Bounds on CHeH⁷⁺ (line with spacings R and 3R/2, R = 0.8 bohr) carried over from other molecules

Two electrons move in the continuum around fixed nuclei: H, C and He lie on a line in that order, with spacings R and 3R/2, where R = 0.8. In atomic units Ĥ = h₁ + h₂ + 1/r₁₂, with h = −∇²/2 − 1/r_H − 6/r_C − 2/r_He. Energies omit the nuclear repulsion, 6/0.8 + 12/1.2 + 2/2 = 18.5. The point group is C∞v, of whose rotations about the z axis only multiples of 45° are used to sort the states. How well do certified results for other charges and sizes bound the energy E of its lowest singlet and triplet, with no new integral?

Bounds are rounded outwards (lower ones down, upper ones up), with L/κ and its weighted sum rounded down and the cost of missing charge up. Percentages come from the printed numbers.

Let another molecule have the certified lower bound L, and fit on some of these centres when enlarged κ times. Scaling gives κT − ΣZ/r + 1/r₁₂ ≥ L/κ with its charges Z, where T is the kinetic energy. From a library of solved molecules of comparable charge and size, a linear program picks some, with weights w that use no more repulsion than Ĥ has (Σw ≤ 1), and leave a share t = 1 − Σwκ ≥ 0 of T. If charges totalling z are missing once w is rounded down, they and tT are bounded like a hydrogenic atom, which costs z²/t for singlets and 5z²/(8t) for triplets. Then E is at least Σ wL/κ less that cost. Each row names a molecule, its charges and the centres that it is put on, and κ is the first two centres' distance here over that in the molecule (rounded up if irrational).

singlets of diatomics | L | κ | Z at H | Z at C | Z at He | L/κ | w
LiHe³⁺ (3, 2) on C, He | −8.896 | 1.2/2.5 = 0.48 | 0 | 3 | 2 | −18.534 | 5/24
BBe⁷⁺ (5, 4) on C, He | −27.413 | 1.2/1.5 = 0.8 | 0 | 5 | 4 | −34.267 | 1/12
CH⁵⁺ (6, 1) on C, H | −34.918 | 0.8/0.8 = 1 | 1 | 6 | 0 | −34.918 | 0.25
NC¹¹⁺ (7, 6) on C, He | −56.939 | 1.2/1 = 1.2 | 0 | 7 | 6 | −47.450 | 5/24
OLi⁹⁺ (8, 3) on C, H | −69.275 | 0.8/0.6 = 4/3 | 3 | 8 | 0 | −51.957 | 0.25
weighted sum |  | 1 | 1 | 6 | 2 | −38.3210 | 1

No charge is missing, so E ≥ −38.3210.

singlets of up to three centres | L | κ | Z at H | Z at C | Z at He | L/κ | w
BHeH⁶⁺ (1, 5, 2) on H, C, He | −26.701 | 0.8/1 = 0.8 | 1 | 5 | 2 | −33.377 | 5/11
CH⁵⁺ (6, 1) on C, H | −34.918 | 0.8/0.8 = 1 | 1 | 6 | 0 | −34.918 | 3/11
NC¹¹⁺ (7, 6) on C, He | −56.939 | 1.2/1 = 1.2 | 0 | 7 | 6 | −47.450 | 2/11
FLi¹⁰⁺ (9, 3) on C, H | −87.674 | 0.8/0.5 = 1.6 | 3 | 9 | 0 | −54.797 | 1/11
weighted sum |  | 1 | 1 | 6 | 2 | −38.3033 | 1

No charge is missing, so E ≥ −38.3033. From above, the library's best singlet trial function for this shape, that of BHeH⁶⁺ (1, 5, 2) on H, C, He, with κ = 0.8, has T ≤ 22.022, 1/r₁₂ ≤ 2.814 and Σ1/r ≥ 2.006 at H, 9.372 at C and 1.334 at He, so E ≤ 22.022/0.8² + (2.814 − 2.006 − 6·9.372 − 2·1.334)/0.8 ≤ −38.205.

triplets of diatomics | L | κ | Z at H | Z at C | Z at He | L/κ | w
BeHe⁴⁺ (4, 2) on C, He | −12.552 | 1.2/2 = 0.6 | 0 | 4 | 2 | −20.920 | 1/7
BHe⁵⁺ (5, 2) on C, He | −19.284 | 1.2/1.25 = 0.96 | 0 | 5 | 2 | −20.088 | 3/28
BLi⁶⁺ (5, 3) on C, He | −21.731 | 1.2/1.5 = 0.8 | 0 | 5 | 3 | −27.164 | 3/7
NLi⁸⁺ (7, 3) on C, He | −36.547 | 1.2/1.25 = 0.96 | 0 | 7 | 3 | −38.070 | 1/14
FBe¹¹⁺ (9, 4) on C, H | −70.585 | 0.8/0.5 = 1.6 | 4 | 9 | 0 | −44.116 | 0.25
weighted sum |  | 1 | 1 | 6 | 2 | −30.5309 | 1

No charge is missing, so E ≥ −30.5309.

triplets of up to three centres | L | κ | Z at H | Z at C | Z at He | L/κ | w
BHeH⁶⁺ (1, 5, 2) on H, C, He | −20.109 | 0.8/1 = 0.8 | 1 | 5 | 2 | −25.137 | 0.951
BHe₂⁷⁺ (2, 5, 2) on H, C, He | −23.748 | 0.8/0.8 = 1 | 2 | 5 | 2 | −23.748 | 0.024
BHe⁵⁺ (5, 2) on C, He | −19.284 | 1.2/1.25 = 0.96 | 0 | 5 | 2 | −20.088 | 0.024
weighted sum |  | 0.80784 | 0.999 | 4.995 | 1.998 | −24.9574 | 0.999

With z = 0.001 + 1.005 + 0.002 and t = 0.19216, E ≥ −24.9574 − 3.3048 = −28.2622. From above, the library's best triplet trial function for this shape, that of BHeH⁶⁺ (1, 5, 2) on H, C, He, with κ = 0.8, has T ≤ 15.067, 1/r₁₂ ≤ 0.837 and Σ1/r ≥ 1.522 at H, 5.892 at C and 2.513 at He, so E ≤ 15.067/0.8² + (0.837 − 1.522 − 6·5.892 − 2·2.513)/0.8 ≤ −27.786.

Solving this system directly shows the losses. In brackets is each bound's distance from the direct upper bound, relative to the ionization energy (the ion's ground energy, from a separate trial function, less this level's upper bound: −20.918 + 38.242 = 17.324 for ¹Σ⁺, −20.918 + 27.914 = 6.996 for ³Σ⁺):

spin | direct enclosure | direct, without electron repulsion | carried lower bounds | carried upper bound
singlet | [−38.2427878, −38.2427634] | −41.846 (21%) | −38.3210 (0.45%), −38.3033 (0.35%) | −38.205 (0.22%)
triplet | [−27.91583, −27.91475] | −29.087 (17%) | −30.5309 (37%), −28.2622 (5.0%) | −27.786 (1.8%)

The carried bounds alone put the triplet at least 9.9428 above the singlet.